Delsarte–Yudin bounds for 96 particles on the sphere S¹³ with the logarithmic repulsion −ln r

N = 96 classical particles lie on the unit sphere in ℝ¹⁴, and r is the chord between two. The energy E sums −ln r over all 4560 pairs, and E₀ is its minimum.

Bounds are rounded outwards (lower ones down, upper ones up). Gaps come from the printed bounds.

With t = x·y = 1 − r²/2, a pair has f(t) = −½ ln(2 − 2t). The zonal polynomials of S¹³ are P₁ = t, P₂ = (14t² − 1)/13, P₃ = (16t³ − 3t)/13, P₄ = (96t⁴ − 32t² + 1)/65, … By the addition theorem, each structure factor S_k = 1 + (1/48) Σ_pairs P_k(t) is a sum of squares. For h = Σ c_k P_k,
E = 4608 c₀ − 48 h(1) + Σ_pairs (f − h) + 48 Σ_(k≥1) c_k S_k,
so E₀ ≥ 4608 c₀ − 48 h(1) if h ≤ f and c₁, c₂, … ≥ 0.

Where should h touch f? The uniform moments are ⟨t^j⟩ = 0, 1/14, 0, 3/224, … If S₁ to S_m vanished, a particle's 95 partners would have Σ t^j = 96⟨t^j⟩ − 1 = −1, 41/7, −1, 2/7, … up to j = m. Rule m, the Gauss or Radau quadrature for these sums, puts w partners at each root t of a polynomial. As f's derivatives are nonnegative, its Hermite interpolant there is an h ≤ f. Each has c_k ≥ 0, and proves E₀ ≥ 48 Σ w f. The last column is the rule's own 1 + Σ w P_(m+1)(t), which no real configuration can make negative. All entries are calculated from the unrounded t and w.
m | polynomial | t (w) | f(t) | lower bound | S_(m+1)
1 | 95t + 1 | −0.011 (95) | −0.3518 | −1604.3 | −6.3
2 | (t + 1)(329t − 17) | −1 (5.62), 0.052 (89.38) | −0.6931, −0.3200 | −1560.1 | −5.7
3 | 567t² + 91t − 34 | −0.338 (34.65), 0.177 (60.35) | −0.4921, −0.2489 | −1539.533 | 0.33
At m = 4 the rule needs w = −0.40 at t = −1. Rule 3 has S₅ = 1.6, S₆ = 1.3, S₇ = 0.74, S₈ = 0.90, S₉ = 1.1, and nothing negative up to k = 16, so by duality those degrees add nothing.

For an explicit h of degree 3, round the nodes to −0.3, −0.3, 0.2, 0.2 (doubled where h is tangent). Calculated unrounded and shown to 6 decimals, f's divided differences are
order 0: −0.477756, −0.477756, −0.235002, −0.235002
order 1: 0.384615, 0.485508, 0.625
order 2: 0.201785, 0.278984
order 3: 0.154399
h = −0.477756 + 0.384615(t + 0.3) + 0.201785(t + 0.3)² + 0.154399(t + 0.3)²(t − 0.2)
= −0.34699 + 0.501054t + 0.263544t² + 0.154399t³
= −0.328165 + 0.530004 P₁ + 0.24472 P₂ + 0.125449 P₃.
Here f − h = (t + 0.3)²(t − 0.2)² f⁽⁴⁾(ξ)/24 ≥ 0, h(1) = 0.572008 and E₀ ≥ −1539.65.

The best of 238 numerical descents has, numerically, 96 inequivalent sites, with t from −0.554 to 0.332. Its verified energy gives −1539.533 ≤ E₀ ≤ −1538.731. Random positions average −1489.32, so the correlation energy (the amount that the upper bound saves) is 49.41. Relative to the correlation energy, the gap is 133% at degree 1, 43% at 2 and 1.6% at 3.

Of the remaining gap of 0.802, Σ (f − h) supplies 96.1% (all shares are uncertified, and from unrounded values). Here the trial's pairs are assigned to the relaxed optimum's nearest shell in t:
r | partners, relaxed | partners, trial | share of gap
1.283 | 60.4 | 60.9 | 58.8%
1.636 | 34.6 | 34.1 | 37.3%
The S_k supply 3.9%. Forbidding P_k at degree 3 adds the last column to the relative gap. A 0 means zero within the solvers' tolerance.
k | c_k | relaxed S_k | trial S_k | share of gap | loss
1 | 0.528 | 0 | 0 | 0% | 1800%
2 | 0.243 | 0 | 0.00013 | 0.2% | 131%
3 | 0.115 | 0 | 0.0054 | 3.7% | 41%

No slack term can exceed the gap, so a ground state has every r ≥ 0.26 (by interval bounds on the last f − h; the trial's least is 1.155) and S₁ ≤ 0.802/(48c₁) ≤ 0.032, or |Σx| ≤ 1.8.